O(3) quantum rotors on the breathing kagome lattice

Each site of the infinite breathing kagome lattice (up and down triangles share corners) has a unit vector n with 3 components, whose squared angular momentum L² has levels l(l + 1). A site has 2 up bonds and 2 down bonds.
H = ½ Σ L_i² − (3/2) Σ_up n_i·n_j − (9/2) Σ_down n_i·n_j.
Bound the ground-state energy per site, e.

Bounds are rounded outwards (lower ones down, upper ones up). Gaps come from the printed bounds.

Write the coupling as −6n·γn, where the matrix γ has 1/8 on up bonds and 3/8 on down bonds. Then −1 ≤ γ ≤ 1, and dropping L² gives e ≥ −6. Next give each bond the share |γ_ij| of its ends' kinetic energy. Its ground state is rotation invariant, and there it is |γ_ij| times the pendulum L² − 12 cos θ, with cos θ = n_i·n_j, which is tridiagonal on the zonal harmonics C_l, since cos θ C_l = ((l + 1)C_(l+1) + l C_(l−1))/(2l + 1). Its off-diagonal entries are negative, so putting any positive numbers in place of the C_l bounds it by the least ratio of a row's value to its C_l. Successive ratios C_l/C_(l−1) = 0.635, 0.415, 0.283, 0.202, 0.176, 1, 1, … give at least −7.621. The shares add up to ½ per site, so e ≥ −3.811.

Completing a square gives L_i² ≥ div F_i − F_i² for any tangent field F_i. For a matrix B = b(γ), let F_i be the part of (Bn)_i tangent to the sphere, and s = n_i·(Bn)_i. Then L_i² ≥ 2(B_ii − s) + s² − (Bn)_i², and s² − 2s ≥ −1. What is left of H is a quadratic form in unit vectors, which its extreme eigenvalue bounds, so
e ≥ tr b − 1/2 − ½ max(b² + 12γ),
with the trace taken per site and the maximum over −1 ≤ γ ≤ 1. Closed walks, with steps u = 1/8 and v = 3/8, give tr γ² = 2u² + 2v² = 5/16, tr γ³ = 2u³ + 2v³ = 7/64, tr γ⁴ = 6u⁴ + 16u²v² + 6v⁴ = 159/1024, tr γ⁵ = 10u⁵ + 20u³v² + 20u²v³ + 10v⁵ = 395/4096 and tr γ⁶ = 22u⁶ + 96u⁴v² + 28u³v³ + 96u²v⁴ + 22v⁶ ≈ 0.0971, while tr γ = 0.
b = 2.74 − 2.19γ has tr b = 2.74 and b² + 12γ = 7.5076 − 0.0012γ + 4.7961γ² ≤ 12.305, so e ≥ −3.913.
b = 3.41 − 2.13γ − 0.98γ² has tr b = 3.10375 and b² + 12γ = 11.6281 − 2.5266γ − 2.1467γ² + 4.1748γ³ + 0.9604γ⁴ ≤ 12.091, so e ≥ −3.442.
b = 3.46 − 1.86γ − 0.89γ² − 0.47γ³ has tr b ≈ 3.13047 and b² + 12γ = 11.9716 − 0.8712γ − 2.6992γ² + 0.0584γ³ + 2.5405γ⁴ + 0.8366γ⁵ + 0.2209γ⁶ ≤ 12.058, so e ≥ −3.399.
The spherical model's b = √(12 − 12γ) has tr b ≥ 3.2467 by Gauss quadrature, so e ≥ −3.254, which is the spin-wave energy less 1/2.

From above, independent rotors with |ψ|² = exp(κ cos θ) have ⟨cos θ⟩ = m(κ) = coth κ − 1/κ and energy ¼κm − 6m². At κ = 6.4, m = 0.8438 and e ≤ −2.921. If |ψ|² is the distribution of the directions of correlated Gaussian vectors, the bound is only −2.350.

The table collects the lower bounds, by the degree of b. Gaps to −2.921 are relative to the best trial state's |e|, 2.921.
method | e ≥ | gap | seconds
single bonds | −3.811 | 30% | –
degree 1 | −3.913 | 34% | 0.003
degree 2 | −3.442 | 18% | 0.004
degree 3 | −3.399 | 16% | 0.005
degree 5 | −3.287 | 13% | 0.01
degree 8 | −3.263 | 12% | 0.05
square root | −3.254 | 11% | 0.06
So −3.254 ≤ e ≤ −2.921. Second-order perturbation theory gives −(9/4 + 81/4)/6 ≈ −3.750, below the proved floor. Spin waves give −6 + 3.247 ≈ −2.75, above a trial state.

With N components, the coupling scaled as N(N − 1), and the better lower bound's gap relative to the size of the upper bound:
N | factor | e ≥ (bonds) | e ≥ (square root) | e ≤ | state | gap
2 | 1/3 | −1.327 | −1.188 | −1.059 | product | 12%
5 | 10/3 | −12.32 | −10.15 | −9.13 | product | 11%
9 | 12 | −43.46 | −35.02 | −31.70 | Gaussian | 10%
16 | 40 | −143.45 | −114.12 | −108.05 | Gaussian | 5.6%
32 | 496/3 | −589.10 | −465.05 | −452.67 | Gaussian | 2.7%